Weighted cluster bounds for the extended Hubbard model of poly(1,3-cyclobutadienylene)

An infinite chain of C4H2 units is modelled by one π orbital on each of the sites A, B, C, D (carbon). Each cell's bonds, with the far end's cell offset in brackets, are of two types:
  α: A–B, A–D, B–C, C–D, with t = 2.4
  β: C–A(1), with t = 2.2
Coordination numbers are 3 for A and C, and 2 for B and D.

  H = Σ_bonds [−t T_ij + V q_i q_j] + Σ_sites (U/2) q_i²,

with T_ij = Σ_σ (c†_iσ c_jσ + h.c.) and q_i = n_i − 1. Here V = 3 and U = 10. Energies are in eV. There is n = 1 electron per site, and e is the ground-state energy per site. How well do clusters of 2 to 8 sites bound e from below?

Bounds are rounded outwards (lower ones down, upper ones up), and levels are rounded down unless marked “about”. Unless stated otherwise, gaps and percentages come from the printed numbers.

Single bonds. Sharing each site's terms equally among its bonds writes H as a sum of two-site operators h.
  α, 4 per cell (1 = A, 2 = B): h = −2.4 T_12 + 3 q_1 q_2 + (5/3) q_1² + 2.5 q_2². Its covalent and even ionic singlets form [[0, −4.8], [−4.8, 7/6]]. With N = 0 to 4 electrons the lowest levels are 43/6, −0.3526, −4.2520, −0.3526 and 43/6.
  β, 1 per cell (1 = C, 2 = A): h = −2.2 T_12 + 3 q_1 q_2 + (5/3)(q_1² + q_2²). Its covalent and even ionic singlets form [[0, −4.4], [−4.4, 1/3]]. The levels are 19/3, −8/15, −4.2365, −8/15 and 19/3.
The minima add, so e ≥ [4 × (−4.252) − 4.2365]/4 ≥ −5.3112.

Upper bounds come from trial states. Uncorrelated sites, filled at random so as to minimize just the on-site terms, have energy 0. A Hartree–Fock state in a doubled cell (local spins up to 0.39, hardly any net spin) gives e ≤ −1.5104. Matrix-product states of bond dimension 16, 40 and 100 give e ≤ −1.6416, −1.6511 and −1.6529. A gap is the distance from a lower bound to −1.6529, relative to the energy 1.6529 gained over the uncorrelated sites.

Anderson's clusters. Averaging a ground state over the lattice's symmetries keeps its energy and gives equivalent terms equal means. The equivalent sites are A ~ C and B ~ D. So if a cluster operator h has the same total coefficient, for each type of term, as one cell of H, then 4e = ⟨h⟩, which is at least the lowest level λ of h over all sectors of particle number and Sᶻ. Particle–hole symmetry makes a chemical potential unnecessary. A cluster's means refer to the lowest state of h, or to a mixture if there are several. The table gives the lower bound on e when each total is shared equally, and when the shares are optimized. Sites are named by position, so B1 is site B of cell 1.
row | sites | shape | bonds | largest sector | equal weights | optimized | gap | seconds
(a) | B0 C0 A1 | path | 1α 1β | 9 | −4.5056 | −4.0021 | 142% | <0.1
(b) | B0 C0 D0 A1 | star | 2α 1β | 36 | −2.8355 | −2.4009 | 45% | <0.1
(c) | A0 B0 C0 D0 A1 | 4-ring, one dangling site | 4α 1β | 100 | −2.1135 | −1.9206 | 16% | 0.2
(d) | A0 B0 C0 D0 A1 B1 | 4-ring, two dangling sites | 5α 1β | 400 | −2.1300 | −1.8652 | 13% | 0.5
(e) | C0 A1 B1 C1 D1 A2 | 4-ring, two dangling sites | 4α 2β | 400 | −1.9363 | −1.7519 | 6.0% | 0.3
(f) | A0 B0 C0 D0 A1 B1 D1 | 4-ring, three dangling sites | 6α 1β | 1225 | −1.9963 | −1.7843 | 7.9% | 1
(g) | A0 B0 C0 D0 A1 B1 C1 D1 | two 4-rings | 8α 1β | 4900 | −2.0359 | −1.7512 | 5.9% | 5
With equal weights (d), (f) and (g) each lose to some smaller cluster. Optimized, (c) with 5 sites beats every equal-weight row.

Number the sites as listed, from 1. Row (a) has bonds α 12, β 23. Its optimized weights round to
  h = −9.6 T_12 − 2.2 T_23 + 9.86 q_2² + 0.14 q_3² + 10 q_1² + 12 q_1 q_2 + 3 q_2 q_3.
With 0, 1, 2, … electrons the lowest levels are about 35.00, 1.77, −16.011, −16.006, −16.011, 1.77, 35.00. The proved minimum gives e ≥ −16.0108/4 = −4.0027. A separate certificate, not shown, has less rounded coefficients, and its own minimum over all particle numbers gives −4.0021.

Row (d) has bonds α 12 14 23 34 56, β 35. Its optimized weights round to
  h = −3.6(T_12 + T_14)/2 − 5.59(T_23 + T_34)/2 − 0.41 T_56 − 2.2 T_35 − 0.29 q_1² + 8.15 q_3² + 2.14 q_5² + 10(q_2² + q_4²)/2 − 0.53(q_1 q_2 + q_1 q_4)/2 + 11.62(q_2 q_3 + q_3 q_4)/2 + 0.91 q_5 q_6 + 3 q_3 q_5.
The levels are about 35.00, 10.80, −0.95, −3.66, −6.49, −7.462, −7.461, −7.462, −6.49, −3.66, −0.95, 10.80, 35.00. The proved minimum gives e ≥ −7.4617/4 ≥ −1.8655. A separate certificate with less rounded coefficients gives −1.8652.

Row (e) has bonds α 23 25 34 45, β 12 46. Its optimized weights round to
  h = −9.6(T_23 + T_25 + T_34 + T_45)/4 − 2.2(T_12 + T_46)/2 − 0.07(q_1² + q_6²)/2 + 10.07(q_2² + q_4²)/2 + 10(q_3² + q_5²)/2 + 12(q_2 q_3 + q_2 q_5 + q_3 q_4 + q_4 q_5)/4 + 3(q_1 q_2 + q_4 q_6)/2.
The levels are about 35.00, 18.33, 4.51, −2.67, −6.37, −7.009, −7.007, −7.009, −6.37, −2.67, 4.51, 18.33, 35.00. The proved minimum gives e ≥ −7.0086/4 ≥ −1.7522. A separate certificate with less rounded coefficients gives −1.7519.

Row (g) has bonds α 12 14 23 34 56 58 67 78, β 35. In its certificate, h is the sum over rows of the coefficient times the average of the operators.
operators | equal share | mean at equal shares (uncertified) | optimized coefficient, rounded
T_ij on α bonds, total −9.6:
  T_12, T_14, T_67, T_78 | 1/2 | 1.09 | −3.31
  T_23, T_34, T_56, T_58 | 1/2 | 0.47 | −6.29
q_i² on A and C, total 10:
  q_1², q_7² | 1/2 | 0.26 | 0.05
  q_3², q_5² | 1/2 | 0.41 | 9.95
q_i q_j on α bonds, total 12:
  q_1 q_2, q_1 q_4, q_6 q_7, q_7 q_8 | 1/2 | −0.12 | 0.75
  q_2 q_3, q_3 q_4, q_5 q_6, q_5 q_8 | 1/2 | −0.04 | 11.25
The terms that leave no choice add −2.2 T_35 + 10(q_2² + q_4² + q_6² + q_8²)/4 + 3 q_3 q_5.
The levels are about 35.00, 18.74, 7.21, 2.02, −2.46, −4.35, −6.21, −6.63, −7.004, −6.63, −6.21, −4.35, −2.46, 2.02, 7.21, 18.74, 35.00. The proved minimum gives e ≥ −7.0045/4 ≥ −1.7512. Equal weights let ⟨T_12⟩ exceed ⟨T_23⟩ by 0.62, and the optimum brings both to about 0.85.

Reweighting (g) gains 0.2847, or 74% of its gap at equal weights. By the unrounded bounds of separate runs, reweighting only T_ij gives 40% of that gain, only q_i q_j gives 24% and only q_i² gives 13%. Reweighting all but T_ij gives 87%, all but q_i q_j gives 97% and all but q_i² gives 44%.

The gap 0.0983 of (g) splits among the terms of H by the difference of their uncertified means:
term | coefficient per site | mean in the bound | in the best trial state | part of the gap
T_ij on α bonds | −2.4 | 0.8540 | 0.8269 | 0.065
T_ij on β bonds | −0.55 | 1.0663 | 0.8369 | 0.126
q_i² on A and C | 2.5 | 0.3028 | 0.2587 | −0.110
q_i² on B and D | 2.5 | 0.1954 | 0.1800 | −0.039
q_i q_j on α bonds | 3 | −0.0878 | −0.0796 | 0.025
q_i q_j on β bonds | 0.75 | −0.1294 | −0.0879 | 0.031

Result: −1.7512 ≤ e ≤ −1.6529 eV, a gap of 5.9%. The lower bound comes from row (g), as worked above. The best mean-field energy found, −1.5104, is too high by 0.1425 to 0.2408.